When does a Dirac level dive? Critical couplings of the softened and screened field 1/((r + 0.1)(1 + r))

In the continuum in three dimensions (ħ = c = 1, unit mass), the radial Dirac equations are G′ + κG/r = (1 + E − V)F and F′ − κF/r = (1 − E + V)G. Here V = −ζf, with f = 1/((r + 0.1)(1 + r)). For κ = −1, 1 and −2, bound the ζ at which the lowest level reaches the lower continuum, E = −1. Errors are relative to that ζ.

Bounds are rounded outwards (lower ones down, upper ones up). Errors come from the printed numbers.

At E = −1, eliminating F leaves the form ∫[(G′ + κG/r)²/(ζf) + (2 − ζf)G²] dr, which is positive until the level dives. Completing the square with any y(r) gives ζ ≥ inf L, where L = (2 + y′ − 2κy/r)/((1 + y²)f). Setting the form to zero for a trial G, with averages in G², gives ζ ≤ (1 + √(1 + PK))/P, with P = ⟨f⟩ and K = ⟨(G′/G + κ/r)²/f⟩. From a simple start, and with coefficients from convex optimization, each step adds the term that does best and can be rounded and proved in interval arithmetic, with near ties going to the shorter formula. A few of the others, picked by rank, are compared with it, using unrounded and uncertified optima. The tables give L at a few radii, the lower bound's error, and the time to round and prove it. Errors are measured from the middle of a validated node count's interval.

Take κ = −1.
1. With y = 0.8, L = (2 + 1.6/r)/(1.64f) ≥ 2.19, tightest at r ≈ 0.19.
2. Adding r/(1 + r) removes 92% of the error. That gain would be 99.6% as large with ln(1 + 2r) and 55% with r/(0.0025 + r²). With y = 0.2 + 3.81r/(1 + r), y′ + 2y/r = 0.4/r + 3.81(3 + 2r)/(1 + r)² and L ≥ 2.723, tightest at r ≈ 0.098 and 0.50.
3. Adding e^(−20r) removes 72% of the error. That gain would be 77% as large with r/(0.05 + r) and 30% with r/(0.0025 + r²). With y = 0.21 + 3.657r/(1 + r) − 0.197e^(−20r), y′ + 2y/r = 0.42/r + 3.657(3 + 2r)/(1 + r)² + 0.394(10 − 1/r)e^(−20r) and L ≥ 2.757, tightest at r ≈ 0.13 and 0.39.
4. Adding r e^(−r) removes 43% of the error. That gain would be 95% as large with r/√(0.25 + r²) and 7.2% with 1/(0.2 + r). With y = 0.22 + 5.7r/(1 + r) − 0.213e^(−20r) − 2.097r e^(−r), y′ + 2y/r = 0.44/r + 5.7(3 + 2r)/(1 + r)² + 0.426(10 − 1/r)e^(−20r) + 2.097(r − 3)e^(−r) and L ≥ 2.7627, tightest at r ≈ 0.14 and 0.56.
A node count gives 2.77019 < ζ < 2.77020.
step | L(0.03) | L(0.095) | L(0.21) | L(0.43) | L(1) | error | time
1 | 4.52 | 2.45 | 2.20 | 2.64 | 4.83 | 21% | 10 ms
2 | 3.214 | 2.724 | 2.758 | 2.729 | 2.901 | 1.7% | 60 ms
3 | 2.759 | 2.758 | 2.760 | 2.758 | 2.983 | 0.48% | 0.1 s
4 | 2.7733 | 2.7679 | 2.7683 | 2.7667 | 2.8088 | 0.27% | 0.2 s
G = r e^(−5.8r) has P ≈ 2.74481 and K = ⟨5.8²/f⟩ = 15.934, so ζ ≤ 2.802 (1.1%). G = r^(3/2) e^(−7.7√r) has P ≈ 2.61604 and K = ⟨(0.5/r − 3.85/√r)²/f⟩ = 14.638492, so ζ ≤ 2.7785 (0.30%).

Take κ = 1.
1. With y = −0.8, L = (2 + 1.6/r)/(1.64f) ≥ 2.19, tightest at r ≈ 0.19.
2. Adding 1/√r removes 91% of the error. That gain would be 94% as large with r/(0.1 + r). With y = 0.86 − 0.71/√r, y′ − 2y/r = −1.72/r + 1.775/r^(3/2) and L ≥ 3.077, tightest at r ≈ 0.080 and 0.35.
3. Adding r/(0.05 + r) removes 64% of the error. That gain would be 87% as large with e^(−10r). With y = 8 − 1.63/√r − 6.329r/(0.05 + r), y′ − 2y/r = −16/r + 4.075/r^(3/2) + 126.58(1 + 40r)/(1 + 20r)² and L ≥ 3.132, tightest at r ≈ 0.13 and 0.48.
A node count gives 3.16303 < ζ < 3.16304.
step | L(0.03) | L(0.083) | L(0.18) | L(0.37) | L(1) | error | time
1 | 4.52 | 2.57 | 2.19 | 2.48 | 4.83 | 31% | 10 ms
2 | 3.335 | 3.078 | 3.119 | 3.082 | 4.422 | 2.7% | 70 ms
3 | 3.161 | 3.148 | 3.143 | 3.148 | 3.630 | 0.98% | 0.2 s
G = r² e^(−7.6r) has P ≈ 2.05935 and K = ⟨(3/r − 7.6)²/f⟩ = 15.636, so ζ ≤ 3.29 (4.0%). G = r^(7/2) e^(−17r^(1/3)) has P ≈ 1.94584 and K = ⟨(4.5/r − 17/(3r^(2/3)))²/f⟩ ≈ 13.2038, so ζ ≤ 3.1691 (0.19%).

Take κ = −2.
1. With y = 0.9, L = (2 + 3.6/r)/(1.81f) ≥ 3.95, tightest at r ≈ 0.23.
2. Adding r/(1 + r) removes 95% of the error. That gain would be 99.8% as large with ln(1 + 2r). With y = 0.21 + 3.58r/(1 + r), y′ + 4y/r = 0.84/r + 3.58(5 + 4r)/(1 + r)² and L ≥ 4.485, tightest at r ≈ 0.14 and 0.43.
3. Adding r/(1 + r²) removes 55% of the error. That gain would be 81% as large with r e^(−10r). With y = 0.15 + 6.3r/(1 + r) − 2.053r/(1 + r²), y′ + 4y/r = 0.6/r + 6.3(5 + 4r)/(1 + r)² − 2.053(5 + 3r²)/(1 + r²)² and L ≥ 4.5, tightest at r ≈ 0.11 and 0.36.
A node count gives 4.51214 < ζ < 4.51215.
step | L(0.06) | L(0.13) | L(0.24) | L(0.42) | L(0.9) | error | time
1 | 5.81 | 4.26 | 3.96 | 4.31 | 6.30 | 12% | 10 ms
2 | 4.738 | 4.486 | 4.500 | 4.487 | 4.702 | 0.60% | 60 ms
3 | 4.607 | 4.503 | 4.509 | 4.503 | 4.525 | 0.27% | 0.1 s
G = r² e^(−9.2r) has P ≈ 2.43209 and K = ⟨9.2²/f⟩ = 41.264, so ζ ≤ 4.551 (0.86%). G = r³ e^(−13√r) has P ≈ 2.27680 and K = ⟨(1/r − 6.5/√r)²/f⟩ = 246991/6600 ≈ 37.4229, so ζ ≤ 4.5172 (0.11%).

The local and trial bounds alone prove that κ = −1 dives before κ = 1, and prove that κ = 1 dives before κ = −2.